A lower bound worked in full for carbodiimide (HNCNH) with its H1–N1–N2–H2 dihedral at 180°, (4e, 4o)

The model geometry is C2, with these bond lengths in Å: each C–N 1.22; N1–H1, N2–H2 0.99. Angles: N1–C–N2 180°, H1–N1–C 126°. Dihedral: H1–N1–N2–H2 −98°. From there the two halves turn rigidly about N1–N2, until the dihedral H1–N1–N2–H2 is 180°. H is the Coulomb Hamiltonian of 4 electrons in the 4 natural orbitals of a ¹A CASSCF/def2-SVP solution, with 9 inner orbitals (5 a, 4 b) kept full.

Orbitals (C2 labels; main atomic weights):
1 (a): nonbonding; N 2p 82%, N 2s 15%
2 (b): nonbonding π; N 2p 99%
3 (a): π*(C–N); C 2p 51%, N 2p 43%
4 (b): in-plane π*(C–N); C 2p 54%, N 2p 29%

With E_pq = Σ_σ a†_pσ a_qσ, and leaving out the constant energy of the nuclei and inner orbitals, H = Σ h_pq E_pq + ½ Σ (pq|rs)(E_pq E_rs − δ_qr E_ps). The integrals below, rounded to whole millihartrees (mEh), define this finite model, whose lower bounds say nothing about the continuum. Those not related to them by permutation symmetry are zero.
h₁₁ = −1658, h₂₂ = −1593, h₃₃ = −1150, h₄₄ = −1190
(11|11) = 445, (22|22) = 438, (33|33) = 465, (44|44) = 452, (11|22) = 400, (11|33) = 400, (11|44) = 419, (22|33) = 429, (22|44) = 390, (33|44) = 424
(12|12) = 23, (13|13) = 20, (14|14) = 125, (23|23) = 128, (24|24) = 10, (34|34) = 18
(12|34) = 16, (13|24) = 12, (14|23) = 102

Enclose its lowest singlet energy E by a trial state and a certificate short enough to check.

Energy bounds are rounded outwards (lower ones down, upper ones up), and floors on eigenvalues and the certificate's constant are rounded down. Gaps come from the printed energies.

The determinant Φ with occupations |2200⟩ has E₀ = 2h₁₁ + 2h₂₂ + (11|11) + (22|22) + 4(11|22) − 2(12|12) = −4065. These orthogonal functions have its spin:
E₃₂E₄₁Φ, with squared norm 4 and coupling to Φ −2(13|24) + 4(14|23) = 384
E₃₂²Φ/2, with coupling to Φ (23|23) = 128, lies −2h₂₂ + 2h₃₃ − (22|22) + (33|33) − 4(11|22) + 4(11|33) + 2(12|12) − 2(13|13) = 919 above it
E₄₁²Φ/2, with coupling to Φ (14|14) = 125
E₃₁²E₄₂²Φ/4, with coupling to Φ 0
On Φ and these, H − E₀ has the lower triangle [0; 384, 4614; 128, 376, 919; 125, 376, 0, 929; 0, 384, 125, 128, 1962]. The coefficients 1, −0.06, −0.11, −0.11, 0.03 give E ≤ −4065 − 54.1288/1.0395 ≤ −4117.07. Full CI, which is numerically exact, gives E ≤ −4118.574, so the correlation energy E₀ − E is 53.574 mEh.

On 4 electrons, H is a sum over pairs of K = (h + h′)/3 + v, where h and h′ act on the pair's two electrons and v is their repulsion. A singlet has on average 3 singlet and 3 triplet pairs. Each costs at least K's lowest eigenvalue for its spin (the D condition). The normalized pair 11 has 2×(−1658)/3 + 445 = −660.3, and 12 has (−1658 − 1593)/3 + 400 ± 23. Here are K's blocks, as rounded lower triangles, each with a floor on its eigenvalues that was proved by exact elimination.
Singlet 11, 22, 33, 44: [−660.3; 23.0, −624.0; 20.0, 128.0, −301.7; 125.0, 10.0, 18.0, −341.3] ≥ −708.6
Singlet 12, 34: [−660.7; 114.0, −338.0] ≥ −697.0
Singlet 13, 24: [−516.0; 118.0, −527.7] ≥ −640.0
Singlet 14, 23: [−405.3; 28.0, −357.3] ≥ −418.3
Triplet 12, 34: [−706.7; −90.0, −374.0] ≥ −729.5
Triplet 13, 24: [−556.0; −86.0, −547.7] ≥ −638.0
Triplet 14, 23: [−655.3; 4.0, −613.3] ≥ −655.8
So E ≥ −3×708.6 − 3×729.5 = −4314.3, a gap of 365% of the correlation energy.

Holes give the Q condition. The full shell has the Fock elements F₁₁ = −1658 + 445 + 2×400 − 23 + 2×400 − 20 + 2×419 − 125 = 1057, F₂₂ = −1593 + 438 + 2×400 − 23 + 2×429 − 128 + 2×390 − 10 = 1122, F₃₃ = −1150 + 465 + 2×400 − 20 + 2×429 − 128 + 2×424 − 18 = 1655 and F₄₄ = −1190 + 452 + 2×419 − 125 + 2×390 − 10 + 2×424 − 18 = 1575, and the energy tr(h + F) = −182. Its 4 holes have −F for h and the same repulsion, and form 3 singlet and 3 triplet pairs.
Singlet 11, 22, 33, 44: [−259.7; 23.0, −310.0; 20.0, 128.0, −638.3; 125.0, 10.0, 18.0, −598.0] ≥ −684.9
Singlet 12, 34: [−303.3; 114.0, −634.7] ≥ −670.2
Singlet 13, 24: [−484.0; 118.0, −499.0] ≥ −609.8
Singlet 14, 23: [−333.3; 28.0, −368.7] ≥ −384.2
Triplet 12, 34: [−349.3; −90.0, −670.7] ≥ −694.2
Triplet 13, 24: [−524.0; −86.0, −519.0] ≥ −607.6
Triplet 14, 23: [−583.3; 4.0, −624.7] ≥ −625.1
So E ≥ −182 − 3×684.9 − 3×694.2 = −4319.3, a gap of 375%.

Subtracting squares first does better. Let γ_pq = ⟨E_pq⟩ and Γ_pq,rs = Σ_στ ⟨a†_pσ a†_qτ a_sτ a_rσ⟩ = Γ_qp,sr = Γ_rs,pq in a real state, so that ⟨H⟩ = Σ h_pq γ_pq + ½ Σ (pr|qs) Γ_pq,rs. ‖B‖² is ⟨B†B⟩ summed over any spin components, P†_pq = a†_p↑a†_q↓ + a†_q↑a†_p↓ (one term if p = q), and σ_pq = a†_p σ a_q with Pauli's matrices.
s₁ = ‖E₂₃ + 0.97E₁₄ + 0.24E₃₂ + 0.24E₄₁‖² = 0.0576γ₁₁ + 0.0576γ₂₂ + γ₃₃ + 0.9409γ₄₄ + 0.9985Γ₁₄,₄₁ + 1.0576Γ₂₃,₃₂ + 0.4656Γ₁₁,₄₄ + 0.9456Γ₁₂,₄₃ + 2.0552Γ₁₃,₄₂ + 0.48Γ₂₂,₃₃
s₂ = ‖P†₁₁ + P†₂₂ + 0.16P†₃₃ + 0.11P†₄₄‖² = 2.0377 − γ₁₁ − γ₂₂ − 0.0256γ₃₃ − 0.0121γ₄₄ + 0.5Γ₁₁,₁₁ + 0.5Γ₂₂,₂₂ + 0.0128Γ₃₃,₃₃ + 0.00605Γ₄₄,₄₄ + Γ₁₁,₂₂ + 0.16Γ₁₁,₃₃ + 0.11Γ₁₁,₄₄ + 0.16Γ₂₂,₃₃ + 0.11Γ₂₂,₄₄ + 0.0176Γ₃₃,₄₄
s₃ = ‖E₁₂ + 0.89E₄₃ − 0.3E₂₁ − 0.25E₃₄‖² = 0.09γ₁₁ + γ₂₂ + 0.7921γ₃₃ + 0.0625γ₄₄ + 1.09Γ₁₂,₂₁ + 0.8546Γ₃₄,₄₃ − 0.6Γ₁₁,₂₂ + 1.93Γ₁₃,₂₄ − 1.034Γ₁₄,₂₃ − 0.445Γ₃₃,₄₄
s₄ = ‖P†₁₁ − P†₂₂ + 0.12P†₄₄ − 0.07P†₃₃‖² = 2.0193 − γ₁₁ − γ₂₂ − 0.0049γ₃₃ − 0.0144γ₄₄ + 0.5Γ₁₁,₁₁ + 0.5Γ₂₂,₂₂ + 0.00245Γ₃₃,₃₃ + 0.0072Γ₄₄,₄₄ − Γ₁₁,₂₂ − 0.07Γ₁₁,₃₃ + 0.12Γ₁₁,₄₄ + 0.07Γ₂₂,₃₃ − 0.12Γ₂₂,₄₄ − 0.0084Γ₃₃,₄₄
s₅ = ‖E₁₄ − 0.97E₂₃ + 0.03E₃₂ − 0.02E₄₁‖² = 0.0004γ₁₁ + 0.0009γ₂₂ + 0.9409γ₃₃ + γ₄₄ + 1.0004Γ₁₄,₄₁ + 0.9418Γ₂₃,₃₂ − 0.04Γ₁₁,₄₄ + 0.0988Γ₁₂,₄₃ − 1.9412Γ₁₃,₄₂ − 0.0582Γ₂₂,₃₃
s₆ = ‖E₁₃ + 0.92E₂₄‖² = γ₃₃ + 0.8464γ₄₄ + Γ₁₃,₃₁ + 0.8464Γ₂₄,₄₂ + 1.84Γ₁₄,₃₂
s₇ = ‖σ₁₄ + 0.99σ₂₃ − 0.13σ₃₂ − 0.13σ₄₁‖² = 0.0507γ₁₁ + 0.0507γ₂₂ + 2.9403γ₃₃ + 3γ₄₄ − 2.0338Γ₁₄,₁₄ − 1.0169Γ₁₄,₄₁ − 1.994Γ₂₃,₂₃ − 0.997Γ₂₃,₃₂ + 0.78Γ₁₁,₄₄ + 1.0348Γ₁₂,₃₄ + 0.5174Γ₁₂,₄₃ − 4.0276Γ₁₃,₂₄ − 2.0138Γ₁₃,₄₂ + 0.7722Γ₂₂,₃₃

In ⟨H⟩ − 189.1s₁ − 71s₂ − 61s₃ − 12s₄ − 71.7s₅ − 63.9s₆ − 21.5s₇, these coefficients change:
constant: −2.0377×71 − 2.0193×12 ≥ −168.91
γ₁₁: −1658 − 0.0576×189.1 + 71 − 0.09×61 + 12 − 0.0004×71.7 − 0.0507×21.5 ≈ −1592.5
γ₂₂: −1593 − 0.0576×189.1 + 71 − 61 + 12 − 0.0009×71.7 − 0.0507×21.5 ≈ −1583.05
γ₃₃: −1150 − 189.1 + 0.0256×71 − 0.7921×61 + 0.0049×12 − 0.9409×71.7 − 63.9 − 2.9403×21.5 ≈ −1580.12
γ₄₄: −1190 − 0.9409×189.1 + 0.0121×71 − 0.0625×61 + 0.0144×12 − 71.7 − 0.8464×63.9 − 3×21.5 ≈ −1560.99
Γ₁₁,₁₁: 222.5 − 0.5×71 − 0.5×12 = 181
Γ₁₂,₂₁: 23 − 1.09×61 = −43.49
Γ₁₃,₃₁: 20 − 63.9 = −43.9
Γ₁₄,₁₄: 419 + 2.0338×21.5 ≈ 462.73
Γ₁₄,₄₁: 125 − 0.9985×189.1 − 1.0004×71.7 + 1.0169×21.5 ≈ −113.68
Γ₂₂,₂₂: 219 − 0.5×71 − 0.5×12 = 177.5
Γ₂₃,₂₃: 429 + 1.994×21.5 ≈ 471.87
Γ₂₃,₃₂: 128 − 1.0576×189.1 − 0.9418×71.7 + 0.997×21.5 ≈ −118.08
Γ₂₄,₄₂: 10 − 0.8464×63.9 ≈ −44.08
Γ₃₃,₃₃: 232.5 − 0.0128×71 − 0.00245×12 ≈ 231.56
Γ₃₄,₄₃: 18 − 0.8546×61 ≈ −34.13
Γ₄₄,₄₄: 226 − 0.00605×71 − 0.0072×12 ≈ 225.48
Γ₁₁,₂₂: 23 − 71 + 0.6×61 + 12 = 0.6
Γ₁₁,₃₃: 20 − 0.16×71 + 0.07×12 = 9.48
Γ₁₁,₄₄: 125 − 0.4656×189.1 − 0.11×71 − 0.12×12 + 0.04×71.7 − 0.78×21.5 ≈ 13.8
Γ₁₂,₃₄: 24 − 1.0348×21.5 ≈ 1.75
Γ₁₂,₄₃: 204 − 0.9456×189.1 − 0.0988×71.7 − 0.5174×21.5 ≈ 6.98
Γ₁₃,₂₄: 32 − 1.93×61 + 4.0276×21.5 ≈ 0.86
Γ₁₃,₄₂: 204 − 2.0552×189.1 + 1.9412×71.7 + 2.0138×21.5 ≈ −2.16
Γ₁₄,₂₃: 32 + 1.034×61 ≈ 95.07
Γ₁₄,₃₂: 24 − 1.84×63.9 ≈ −93.58
Γ₂₂,₃₃: 128 − 0.48×189.1 − 0.16×71 − 0.07×12 + 0.0582×71.7 − 0.7722×21.5 ≈ 12.6
Γ₂₂,₄₄: 10 − 0.11×71 + 0.12×12 = 3.63
Γ₃₃,₄₄: 18 − 0.0176×71 + 0.445×61 + 0.0084×12 ≈ 44
Sharing each, unrounded, among its equal moments gives new integrals, and a new K.
Singlet 11, 22, 33, 44: [−699.67; 0.60, −700.36; 9.48, 12.60, −590.29; 13.80, 3.63, 44.00, −589.69] ≥ −702.03
Singlet 12, 34: [−702.01; 4.37, −657.17] ≥ −702.44
Singlet 13, 24: [−701.44; −0.65, −702.10] ≥ −702.50
Singlet 14, 23: [−702.12; 0.75, −700.60] ≥ −702.43
Triplet 12, 34: [−615.03; −2.61, −588.91] ≥ −615.29
Triplet 13, 24: [−613.64; 1.51, −613.93] ≥ −615.31
Triplet 14, 23: [−474.76; 94.33, −464.43] ≥ −564.07
So E ≥ −168.91 − 3×702.50 − 3×615.31 = −4122.34, a gap of 7.0%, and with the short trial state −4122.34 ≤ E ≤ −4117.07.

What each square buys, with the weights optimized afresh each time:
square | E ≥ with those up to it | E ≥ with all but it
s₁ | −4190.9 | −4270.9
s₂ | −4183.4 | −4186.5
s₃ | −4145.1 | −4180.9
s₄ | −4129.7 | −4138.1
s₅ | −4126.9 | −4127.3
s₆ | −4124.4 | −4126.9
s₇ | −4120.6 | −4124.4

A semidefinite program over all squares of aa, a†a† and a†a (DQG) certifies −4119.842 (a gap of 2.4%, in 0.03 s). Adding T1 and T2′, the sums of two squares of cubic operators whose three-electron terms cancel, gives −4118.891 (a gap of 0.59%, in 0.09 s).